The ground-state spin of Fe₅Mn₂ as a pair of butterflies sharing a wing tip

Sites 1, 2, 4, 5, 7 are Fe³⁺ (s = 5/2); sites 3, 6 are Mn³⁺ (s = 2). H = Σ J Sᵢ·Sⱼ over 10 bonds (model values, cm⁻¹):
J = 20 on 1–2, 1–3, 2–3, 4–6, 5–6, 6–7
J = 10 on 1–4, 2–4, 4–5, 5–7
Without diagonalizing, which total spin from 1/2 to 33/2 has the least energy E(S)? M is the total Sᶻ.

Bounds are rounded outwards (lower ones down, upper ones up) unless marked “about”. Differences and the percentage come from the printed bounds.

Lieb–Mattis fails on the loop 1–2–3–1, with its 3 antiferromagnetic bonds. A best collinear state turns 3, 4, 7 down and frustrates 1–2, 5–6, for an energy −875 + 2×225 = −425 and |M| = 5/2.

S(A) sums the spins on the sites A, and a ⊗ b → c gives the sizes of two spins and of their sum. In a coupled state Sᵢ acts as gᵢS(A) (projection theorem), with g = 1 at first. Joining A to B adds the energy K times the product S(A)·S(B), where K = Σ J gᵢgⱼ over the bonds between them:
  Align S(4,7) to 5: g = 1/2.
  S₁ with S₂, 5/2 ⊗ 5/2 → 3: product (12 − 8.75 − 8.75)/2 = −2.75, K = 20, energy −55; g scales by 1/2 and 1/2.
  S(1,2) with S₃, 3 ⊗ 2 → 1: product (2 − 12 − 6)/2 = −8, K = 2×20×(1/2) = 20, energy −160; g scales by (12 − 8)/2 = 2 and −1.
  S(1,2,3) with S(4,7), 1 ⊗ 5 → 4: product (20 − 2 − 30)/2 = −6, K = 2×10×(1/2) = 10, energy −60; g scales by (2 − 6)/20 = −1/5 and 6/5.
  S(1,2,3,4,7) with S₅, 4 ⊗ 5/2 → 5/2: product (8.75 − 20 − 8.75)/2 = −10, K = 2×10×(3/5) = 12, energy −120; g scales by (20 − 10)/8.75 = 8/7 and −1/7.
  S(1…5,7) with S₆, 5/2 ⊗ 2 → 1/2: product (0.75 − 8.75 − 6)/2 = −7, K = 2×20×(24/35) + 20×(−1/7) = 172/7, energy −172.
So min E ≤ −55 − 160 − 60 − 120 − 172 = −567, with S = 1/2. A matrix-product state certifies E(1/2) ≤ −580.91. Any sector with a lower bound above that is out.

Split H − 59M into solvable pieces, whose minima add up to a lower bound. M′ is a piece's own M:
  2.5 S₁·S(3,4) − 10M′ is least at 5/2 ⊗ 9/2 → 3: 2.5×(−10.75) − 10×3 = −56.875; likewise S₂·S(3,4)
  10 S₆·S(4,7) is least at 2 ⊗ 5 → 3: 10×(−12) = −120
  7.5 S(1,2,3)² − 30M′ is least at spin 1: 7.5×2 − 30×1 = −15
  2.5 S(1,2,4)² − 10M′ is least at spin 3/2: 2.5×3.75 − 10×(3/2) = −5.625
  5 S(4,5,6)² − 20M′ is least at spin 1: 5×2 − 20×1 = −10
  5 S(5,6,7)² − 39M′ is least at spin 3: 5×12 − 39×3 = −57
  2.5 S(1,2)·S(3,4) − 9M′ is least at 5 ⊗ 9/2 → 7/2: 2.5×(−19.5) − 9×(7/2) = −80.25
Bonds in several pieces get their full J: 15 + 5 = 20 on 1–2; 15 + 2×2.5 = 20 on 1–3; 5 + 2×2.5 = 10 on 1–4; 2×10 = 20 on 4–6, 5–6, 6–7 (and bonds equivalent by symmetry). The pieces' fields total 30 + 2×10 + 9 = 59 on 1, 2, 3; 20 + 3×10 + 9 = 59 on 4; 39 + 20 = 59 on 5, 6; 39 on 7. The field missing on single spins costs at most 20×(5/2) = 50. Subtract the squares' s(s+1) terms, 476.875. The sum is −2×56.875 − 120 − 15 − 5.625 − 10 − 57 − 80.25 − 50 − 476.875 = −928.5, so at M = S, E(S) ≥ −928.5 + 59S. That reaches −580.91 at S ≈ 5.89, and excludes S ≥ 13/2.

A moment bound minimizes ⟨H⟩ requiring only ⟨O†O⟩ ≥ 0 for spin polynomials O of a given degree (at degree 3, scalars and vectors on connected sites), and that S² acts as S(S+1) in the moments used. Optimality adds two facts about a sector's lowest state: ⟨[H, Sᵢ·Sⱼ×Sₖ]⟩ = 0, and ⟨[O, [H, O]]⟩ ≥ 0 for O = Σ c Sᵢ·Sⱼ. Certified bounds on E(S) (costs are for S = 1/2), with a dash where one wasn't run:
S | multiplets | degree 1 (16 moments, <0.1 s) ≥ | degree 2 (167, <0.1 s) ≥ | + optimality (167, 0.1 s) ≥ | + degree 3 (577, 0.3 s) ≥ | trial ≤
1/2 | 835 | −667.12 | −583.30 | −582.77 | −581.51 | −580.91
3/2 | 1560 | −666.96 | −581.03 | −580.68 | −579.06 | −578.87
5/2 | 2085 | −658.92 | −571.51 | – | – | –
7/2 | 2360 | −643.21 | −554.43 | – | – | –
9/2 | 2385 | −619.67 | −529.44 | – | – | –
11/2 | 2200 | −588.07 | −496.02 | – | – | –
The spins not listed are already excluded.

Degree 1 removes none; degree 2 removes S = 5/2 to 11/2; optimality removes S = 3/2. E(1/2) is enclosed to 0.6 cm⁻¹ (0.10% of 580.91). So the ground state has S = 1/2, and not the collinear 5/2. The lowest level of another spin lies between −579.06 + 580.91 = 1.85 and −578.87 + 581.51 = 2.64 cm⁻¹ higher. In H − hM, no higher spin crosses before h = 1.85 cm⁻¹, about 2.0 T at g = 2 (0.9337 cm⁻¹ per tesla).

Uncertified, symmetrized ⟨Sᵢ·Sⱼ⟩ at S = 1/2 in the last relaxation (trial state in brackets), for one bond of each symmetry class: −2.08 (−2.75) on 1–2, −4.11 (−3.90) on 1–3, −4.25 (−3.96) on 1–4, −5.26 (−5.50) on 4–5, −5.04 (−5.08) on 4–6, 1.36 (1.63) on 5–6, −5.94 (−6.11) on 5–7, −5.25 (−5.28) on 6–7.